Ground state of 14 particles with the inverse-cube repulsion 1/r³ on a hemisphere

14 identical classical particles lie on the part z ≥ 0 of the sphere ρ² + z² = 1 (ρ is the distance from the z axis). Each of the 91 pairs adds v = 1/r³, with r the straight-line distance. Enclose the lowest energy E₀ over all configurations.

Bounds, including the cost of any other n, are rounded outwards (lower ones down, upper ones up). Gaps come from the printed bounds, and shares of the gap are rounded so that they add up.

The tangent in r² at r = 1.47 gives v ≥ 0.78702 − 0.21853r² (rounded outwards). All points lie in a ball of squared radius 1, so Σ_pairs r² ≤ 196, and E₀ ≥ 28.7. A regular 14-gon at ρ = 1 has the distances 0.445, 0.868, 1.247, 1.564, 1.802, 1.95, 2. Unrounded, they give v = 11.34, 1.530, 0.5157, 0.2616, 0.1709, 0.1349, 0.1250, so E₀ ≤ 197.

The best of 600 numerical descents (point group Cs), with its particles grouped by place on the meridian, and with distances and energies from the unrounded positions:
particles | ρ | z | azimuths φ (°) | nearest r | Σv within
1 | 0.001 | 1 | – | 0.794 | 0
5 | 0.73 to 0.74 | 0.67 to 0.69 | 49 120 194 265 337 | 0.74 to 0.8 | 9.627
8 | 1 | 0 | 0 44 89 135 179 225 270 314 | 0.74 to 0.77 | 22.474
Pairs between rows add 9.732 (1 with 2), 2.828 (1 with 3), 29.363 (2 with 3). The total, verified and rounded up, gives E₀ ≤ 74.03.

Let K(x, x′) = Σ_m K_m(s, s′) cos m(φ − φ′), s being the place on the meridian. If each K_m is a positive semidefinite form in a few functions of s, then Σ_ij K, with i = j included, is a sum of squares. Subtracting it and sharing the one-body terms among the pairs gives E₀ ≥ 91 min [v − 2K(x, x′) + W(x) + W(x′)] with W = −K(x, x)/13. With functions adapted to the trial configuration above, a semidefinite program picks K at sampled positions, and the minimum is then bounded rigorously on small cells that cover all positions. Its dual, the relaxed optimum, is a pair distribution that no configuration need have. The table gives its (uncertified) particle count and mean z in zones cut midway between the rows above. Gaps are relative to 14a|v′(a)| = 98.8, with a = 0.752 the median nearest distance.
functions for m = 0, 1, … | relaxed optimum | lower bound | gap | seconds
3 2 1 | 1.53 at 0.95, 1.4 at 0.47, 11.07 at 0.02 | 44.7 | 30% | 8.1
4 3 2 1 1 | 0.13 at 0.96, 4.02 at 0.79, 9.85 at ≈0 | 62.0 | 12% | 7.2
5 4 3 3 2 2 1 | 0.97 at 1, 4.97 at 0.67, 8.06 at ≈0 | 73.38 | 0.66% | 8.1
7 6 5 5 4 3 3 2 2 1 | 1 at 1, 5.02 at 0.67, 7.98 at ≈0 | 73.81 | 0.22% | 10
10 8 7 7 6 6 5 5 4 4 3 2 2 1 | 1 at 1, 5.01 at 0.68, 7.99 at ≈0 | 73.91 | 0.12% | 15

A harmonic costs nothing on a thin ring where its own sum vanishes. On the trial's largest row, the unrounded angles give Σ_ij cos m(φ − φ′) = 3×10⁻⁷, 3×10⁻⁷, 0.02, 2×10⁻⁶, 0.05, 2×10⁻⁵, 1×10⁻⁵, 63.75, 2×10⁻⁵, 0.0002, 0.23, 2×10⁻⁵, 0.32 for m = 1 to 13. Of the best kernel's gap of 0.12 (with shares from unrounded values), 58% is the trial's Σ_ij K, led by m = 5 (37%), m = 3 (7%), m = 8 (5%) and m = 2 (4%). Passing from sampled positions to whole cells loses 30%, and the rest is pairs above the minimum.

The number n of particles with z > cos(π/8) ≈ 0.924 is 1 in the trial and 1 in the best kernel's relaxed optimum. Once n is fixed, pairs with two, one or no particles there can have separate minima. For n = 1 a new kernel gives 13 × 0.88345 + 78 × 0.80031 ≥ 73.90. One more kernel is made for n = 0 and one for n = 2 to 14 together (26 s in all), and each n takes the best bound from any kernel, the earlier ones included:
n | E, at least
0 | 75.37
1 | 73.91
2 | 76.37
3 | 78.89
4 to 14 | 81.21
Every ground state thus has n = 1, and any other n costs at least 1.3 more. In all, 73.91 ≤ E₀ ≤ 74.03, a gap of 0.12% against the tangent's 46%.